A local average in the Blume–Emery–Griffiths model on the ruby lattice

The infinite ruby lattice has sites A to F in each cell (x,y). The bonds are A–B, A–C, A–D(−1,0), A–E(0,−1), B–C, B–D, B–F(0,−1), C–E, C–F(−1,0), D–E, D–F, E–F and their translates, where a bare letter means cell 0. Each site has a spin σ = +1, 0 or −1. The Boltzmann weight has a factor 5^(σᵢσⱼ) · (1/3)^(σᵢ²σⱼ²) for each bond and (1/5)^(σᵢ²) for each site. Bound ⟨σᵢ²⟩ on site C, averaged over the lattice's symmetries, in any periodic Gibbs state.

Bounds are rounded outwards (lower ones down, upper ones up), and the gaps between them come from the printed numbers.

Averaging over lattice symmetries and reversing all spins keeps a state Gibbs. In a Gibbs state any finite set of free sites has Boltzmann probabilities given its boundary (the Dobrushin–Lanford–Ruelle equations), but the boundary's distribution is unknown. So any quantity's average lies between its least and greatest conditional mean, and terms that average to zero by symmetry may be added to it first. The tables give these conditional means, with one boundary state for each distinct row of means, and in each ⟨X⟩ is the wanted average.

Let site 0 = A be free, with the boundary 1 = B, 2 = C, 3 = D(−1,0), 4 = E(0,−1). Take X = σ₀², Y = (σ₁² + σ₂² + σ₃² + σ₄²)/4, V = (σ₀σ₁ + σ₀σ₂)/2 and W = σ₁σ₂. By symmetry ⟨X⟩ = ⟨Y⟩ and ⟨V⟩ = ⟨W⟩.
boundary | odds +:0:− | X | Y | V | W | X − (1/3)(X − Y) + (1/12)(V − W) | X + (2/5)(X − Y) + (3/25)(V − W)
++++ | 390625:253125:1 | 0.60680 | 1 | 0.60679 | 1 | 0.705 | 0.40233
+++0 | 15625:16875:1 | 0.481 | 3/4 | 0.481 | 1 | 0.527 | 0.311
+++− | 625:10125:1 | 0.058 | 1 | 48/827 | 1 | 0.294 | −0.432
++00 | 625:1125:1 | 0.3575 | 1/2 | 0.3564 | 1 | 0.351 | 0.223
++0− | 25:675:1 | 26/701 | 3/4 | 24/701 | 1 | 0.194 | −0.364
++−− | 1:405:1 | 2/407 | 1 | 0 | 1 | 0.253 | −0.513
+0++ | 15625:16875:1 | 0.481 | 3/4 | 0.240 | 0 | 0.591 | 0.402
+0+0 | 625:1125:1 | 0.3575 | 1/2 | 0.1782 | 0 | 0.420 | 0.322
+0+− | 25:675:1 | 26/701 | 3/4 | 12/701 | 0 | 0.276 | −0.246
+000 | 25:75:1 | 26/101 | 1/4 | 12/101 | 0 | 0.265 | 0.275
+00− | 1:45:1 | 2/47 | 1/2 | 0 | 0 | 0.195 | −0.140
+0−− | 1:675:25 | 26/701 | 3/4 | −12/701 | 0 | 0.273 | −0.250
+−++ | 625:10125:1 | 0.05823 | 1 | 0 | −1 | 0.455 | −0.198
+−+0 | 25:675:1 | 26/701 | 3/4 | 0 | −1 | 0.358 | −0.128
+−+− | 1:405:1 | 2/407 | 1 | 0 | −1 | 0.420 | −0.273
+−00 | 1:45:1 | 2/47 | 1/2 | 0 | −1 | 0.278 | −0.020
00++ | 625:1125:1 | 0.358 | 1/2 | 0 | 0 | 0.405 | 0.301
00+0 | 25:75:1 | 26/101 | 1/4 | 0 | 0 | 0.255 | 0.260
0000 | 1:5:1 | 2/7 | 0 | 0 | 0 | 4/21 | 0.400
X − (1/3)(X − Y) + (1/12)(V − W) is least at 0000, so ⟨X⟩ ≥ 4/21. X + (2/5)(X − Y) + (3/25)(V − W) is greatest at ++++, so ⟨X⟩ ≤ 0.4024.

Let sites 0 = A and 1 = B be free, with the boundary 2 = C, 3 = D(−1,0), 4 = E(0,−1), 5 = D, 6 = F(0,−1). Take X = (σ₀² + σ₁²)/2, Y = (σ₂² + σ₃² + σ₄² + σ₅² + σ₆²)/5, V = σ₀²σ₁² and W = (σ₀²σ₂² + σ₁²σ₂²)/2. By symmetry ⟨X⟩ = ⟨Y⟩ and ⟨V⟩ = ⟨W⟩.
boundary | X | Y | V | W | X − (3/10)(X − Y) + (1/7)(V − W) | X + (1/4)(X − Y) + (4/13)(V − W)
+++++ | 0.5501 | 1 | 0.3338 | 0.5501 | 0.654 | 0.3711
++++0 | 0.4787 | 4/5 | 0.2567 | 0.4787 | 0.543 | 0.330
++++− | 0.267 | 1 | 0.028 | 0.267 | 0.453 | 0.010
+++00 | 0.413 | 3/5 | 0.185 | 0.413 | 0.437 | 0.296
+++0− | 0.2596 | 4/5 | 0.0178 | 0.2596 | 0.387 | 0.050
+++−− | 0.2472 | 1 | 0.0023 | 0.2472 | 0.438 | −0.016
++0+0 | 0.4076 | 3/5 | 0.1958 | 0.4076 | 0.435 | 0.294
++0+− | 0.20366 | 4/5 | 0.02108 | 0.20366 | 0.356 | −0.002
++000 | 0.344 | 2/5 | 0.140 | 0.344 | 0.332 | 0.267
++00− | 0.198 | 3/5 | 0.013 | 0.198 | 0.292 | 0.041
++0−− | 0.188 | 4/5 | 0.002 | 0.188 | 0.345 | −0.022
++−+− | 0.038 | 1 | 0.002 | 0.038 | 0.321 | −0.214
++−00 | 0.1517 | 3/5 | 0.0147 | 0.1517 | 0.267 | −0.003
++−0− | 0.040 | 4/5 | 0.001 | 0.040 | 0.262 | −0.162
++−−− | 0.036 | 1 | 0.0003 | 0.036 | 0.320 | −0.216
+0000 | 0.2835 | 1/5 | 0.0990 | 0.2835 | 0.232 | 0.248
+000− | 0.149 | 2/5 | 0.010 | 0.149 | 0.204 | 0.043
+00−− | 0.141 | 3/5 | 0.002 | 0.141 | 0.259 | −0.017
+0−0− | 0.0423 | 3/5 | 0.0016 | 0.0423 | 0.2038 | −0.110
0++++ | 0.4076 | 4/5 | 0.1958 | 0 | 0.553 | 0.370
0+++0 | 0.344 | 3/5 | 0.140 | 0 | 0.441 | 0.323
0+++− | 0.1984 | 4/5 | 0.0132 | 0 | 0.381 | 0.052
0++00 | 0.312 | 2/5 | 0.090 | 0 | 0.351 | 0.318
0++0− | 0.247 | 3/5 | 0.013 | 0 | 0.355 | 0.163
0++−− | 0.271 | 4/5 | 0.010 | 0 | 0.431 | 0.142
0+0+0 | 0.2835 | 2/5 | 0.0990 | 0 | 0.333 | 0.285
0+0+− | 0.1487 | 3/5 | 0.0095 | 0 | 0.285 | 0.039
0+000 | 0.264 | 1/5 | 0.064 | 0 | 0.254 | 0.300
0+00− | 0.215 | 2/5 | 0.013 | 0 | 0.272 | 0.173
0+−+− | 0.042 | 4/5 | 0.002 | 0 | 0.270 | −0.147
0+−00 | 0.1628 | 2/5 | 4/379 | 0 | 0.235 | 0.107
00000 | 202/727 | 0 | 52/727 | 0 | 0.205 | 0.369
X − (3/10)(X − Y) + (1/7)(V − W) is least at +0−0−, so ⟨X⟩ ≥ 0.2038. X + (1/4)(X − Y) + (4/13)(V − W) is greatest at +++++, so ⟨X⟩ ≤ 0.3711.

Using every such identity gives a linear program for the boundary states' probabilities. Each row below adds one set of free sites, which replaces any that it contains. Gaps are relative to |⟨σᵢ²⟩ − 2/3|, the distance from random states, which is 0.394 at the last row's midpoint.
region added | unknowns | ⟨σᵢ²⟩ ≥ | ⟨σᵢ²⟩ ≤ | gap | time
each single site | 25 | 0.193 | 0.376 | 46% | <0.01 s
A, B | 70 | 0.225 | 0.320 | 24% | 0.01 s
D(−1,0), A | 266 | 0.240 | 0.320 | 20% | 0.1 s
A, B, C | 272 | 0.243 | 0.320 | 20% | 0.07 s
E(0,−1), A, B | 441 | 0.250 | 0.308 | 15% | 0.4 s
E(0,−1), F(0,−1), A, B | 192 | 0.250 | 0.308 | 15% | 0.08 s
D(−1,0), F(−1,0), A, B, C | 574 | 0.258 | 0.287 | 7.4% | 2 s

In row 5, the range is [0.035, 0.493] from one region and its own symmetries alone, [0.225, 0.344] with identities between single sites and [0.248, 0.308] with those between pairs. With the weight 5^(σᵢσⱼ) changed to w^(σᵢσⱼ), row 5 gives [0.188, 0.192] at w = 2, [0.206, 0.212] at w = 3, [0.326, 0.770] at w = 8 and [0.466, 0.991] at w = 15.